Moment hierarchy for the spin-2 Heisenberg model on the square-octagon lattice with the short diagonals of its octagons, J = (0.6, 1, −0.5)

Spins 2 sit on the infinite square-octagon lattice with the short diagonals of its octagons. Its 2D cell has four sites (A1 to A4), and A4(1,0) is A4 shifted by (1,0) cells. Each cell's 14 bonds form three symmetry classes:
class 1, J₁ = 0.6: A1–A2, A1–A4(1,0), A2–A3, A3–A4(1,0) (making squares)
class 2, J₂ = 1: A1–A3(0,−1), A2–A4 (making dimers)
class 3, J₃ = −0.5: A1–A2(1,0), A1–A2(0,−1), A1–A4, A1–A4(1,−1), A2–A3(−1,0), A2–A3(0,−1), A3–A4, A3–A4(1,1) (short diagonals, making separate nets)
H = Σ J Sᵢ·Sⱼ counts each bond once, with ħ = 1. Bound the ground-state energy per site, e.

Bounds and proved ranges are rounded outwards (lower ends down, upper ends up), and a tiny safety margin can shift even round values. Gaps and percentages come from the printed numbers.

Let c₁, c₂, c₃ be the means of ⟨S·S⟩ over each class. Then e = 0.6 c₁ + 0.5 c₂ − c₃. Adding angular momenta shows −c₃ ≥ −4 on a bond, c₁ + c₂ ≥ −10 on a two-arm star (A1, A2, A3(0,−1)) and 2c₁ + c₂ ≥ −14 on a three-arm star (A1, A2, A3(0,−1), A4(1,0)). Multiplying by 1, 0.4 and 0.1 and summing gives e ≥ −9.4000.

Any state bounds e from above. These repeat a unit along the given cell vectors, perhaps with commuting or disjoint gates on top, so that interval arithmetic can evaluate them on the infinite lattice.
optimized unit | repeated by | e ≤
eight unentangled spins | (1,1) (1,−1) | −8.4 + 10⁻⁶
eight spins with 28 commuting gates exp(−iθSᶻSᶻ), one a bond, in local axes | (1,1) (1,−1) | −8.6557
four 6-site clusters | (2,0) (1,−3) | −8.5761
two 6-site and one 4-site cluster joined by eight 2-site gates | (2,0) (0,2) | −8.6466

The matrix ⟨P†Q⟩ over any list of operators is positive semidefinite in every state. A ground state averaged over symmetries keeps its energy, so entries can be equated under translations and 8 point operations, and many vanish or coincide by spin symmetries and time reversal. Optimizing over the remaining entries, or moments, is a semidefinite program, whose dual certificate is verified in interval arithmetic. The list is centred on A1, with 1 included, and reach is the sum of an operator's sites' distances from the centre, in bonds. For example, with A1, A2, A3(0,−1) as sites 0 to 2, the matrix's real part, summed over components, includes
P \ Q | S₀ | S₁ | S₂ | iS₀×S₁ | iS₀×S₂
S₀ | 6 | c₁ | c₂ | −c₁ | −c₂
S₁ | c₁ | 6 | c₃ | c₁ | 0
S₂ | c₂ | c₃ | 6 | 0 | c₂
iS₀×S₁ | −c₁ | c₁ | 0 | 36 − c₁ − ⟨(S₀·S₁)²⟩ | 6c₃ − Re⟨(S₀·S₁)(S₀·S₂)⟩
iS₀×S₂ | −c₂ | 0 | c₂ | 6c₃ − Re⟨(S₀·S₁)(S₀·S₂)⟩ | 36 − c₂ − ⟨(S₀·S₂)²⟩

rung | operators added (how many) | moments | e ≥ | relative gap to −8.6557 | uncertified c₁, c₂, c₃ | seconds
1 | Sᵢ to reach 1 (8) | 11 | −12.6001 | 46% | −6.00, −6.00, 6.00 | <0.1
2 | Sᵢ to reach 2 (24) | 32 | −12.6001 | 46% | −6.00, −6.00, 6.00 | <0.1
3 | Sᵢ·Sⱼ on bonds to reach 2 (13) | 65 | −12.6001 | 46% | −6.00, −6.00, 6.00 | <0.1
4 | Sᵢ×Sⱼ on bonds to reach 3 (43) | 319 | −8.8120 | 1.8% | −4.34, −4.61, 3.90 | 0.2
5 | rank-2 SᵢSⱼ on bonds to reach 2 (13) | 319 | −8.8120 | 1.8% | −4.34, −4.61, 3.90 | 0.2
6 | products of spins two steps apart to reach 2 (93) | 1105 | −8.7806 | 1.4% | −4.31, −4.57, 3.91 | 1
7 | three-spin products to reach 2 (84) | 1380 | −8.7720 | 1.3% | −4.31, −4.56, 3.91 | 3
8 | Sᵢ to reach 5 (120); Sᵢ×Sⱼ on bonds to reach 4 (57); products of spins two steps apart to reach 3 (177) | 4471 | −8.7345 | 0.91% | −4.28, −4.54, 3.90 | 39
Rank 2 is the symmetric traceless part of the tensor product, and pairs two steps apart get all three products. Three-spin products live on connected triples, as Sᵢ(Sⱼ·Sₖ) and Sᵢ·(Sⱼ×Sₖ). The levels of a bond require −c₃ ≥ −4, but rungs 1, 2 and 3 have −6.00, −6.00 and −6.00. Rung 4 has −3.90.

Starting from rung 7's −8.7720, each group of operators is either dropped or extended by one shell, and the extensions' gains were used to choose rung 8:
operators | e ≥ if dropped | next reach (how many) | moments | e ≥ if extended
Sᵢ | −8.8116 | 3 (48) | 1800 | −8.7523
Sᵢ·Sⱼ on bonds | −8.7738 | 3 (43) | 1614 | −8.7715
Sᵢ×Sⱼ on bonds | −8.8033 | 4 (57) | 1600 | −8.7705
rank-2 SᵢSⱼ on bonds | −8.7720 | 3 (43) | 1614 | −8.7720
products of spins two steps apart | −8.7792 | 3 (177) | 1903 | −8.7699
three-spin products | −8.7806 | not run | – | –
Dropping Sᵢ costs most, 0.0396 or 34% of that rung's gap. Of the extensions that were run, that of Sᵢ gains most, 0.0197 or 17% of that rung's gap.

Rung 8 raises the −9.4000 worked out above to −8.7345, with a separate certificate that isn't printed. So −8.7345 ≤ e ≤ −8.6557, which is 0.2557 to 0.3345 below the unentangled state's −8.4. Quantum Monte Carlo on 1024 sites at temperature 1/20 gives an uncertified −8.7133 ± 0.0022, 27% of the way from the lower bound to the upper. Minimizing and maximizing a mean under rung 7 and e ≤ −8.6557 bounds it too.
symmetry-averaged mean | rung 8, uncertified | best trial state | proved range
c₁ | −4.281 | −4.214 | −4.534 to −3.994
c₂ | −4.541 | −4.449 | −4.920 to −4.122
c₃ | 3.895 | 3.903 | 3.704 to 3.996
S·S on A1–A3 (2 steps) | 3.903 | not run | ≥ 3.601
S·S on A1–A1(1,0) (2 steps) | −3.890 | not run | −4.301 to −3.436
S·S on A1–A2(−1,0) (3 steps) | 3.805 | not run | 3.342 to 3.995
S·S on A1–A4(0,1) (3 steps) | −3.814 | not run | not run
S·S on A1–A3(0,1) (4 steps) | −3.804 | not run | not run

At other values of the spin S, rung 7 and a state with commuting gates, its repeating unit and angles chosen afresh for each row, give these bounds, beside the rung's uncertified means, all divided by S²:
S | e/S² ≥ | e/S² ≤ | relative gap | c₁ | c₂ | c₃ | S·S on A1–A3
1/2 | −2.5348 | −2.3934 | 5.9% | −1.29 | −1.75 | 0.88 | 0.88
1 | −2.2966 | −2.2333 | 2.8% | −1.16 | −1.31 | 0.95 | 0.95
3/2 | −2.2263 | −2.1864 | 1.8% | −1.10 | −1.19 | 0.97 | 0.97
5/2 | −2.1736 | −2.1507 | 1.1% | −1.06 | −1.11 | 0.98 | 0.98
3 | −2.1609 | −2.1420 | 0.88% | −1.05 | −1.09 | 0.99 | 0.99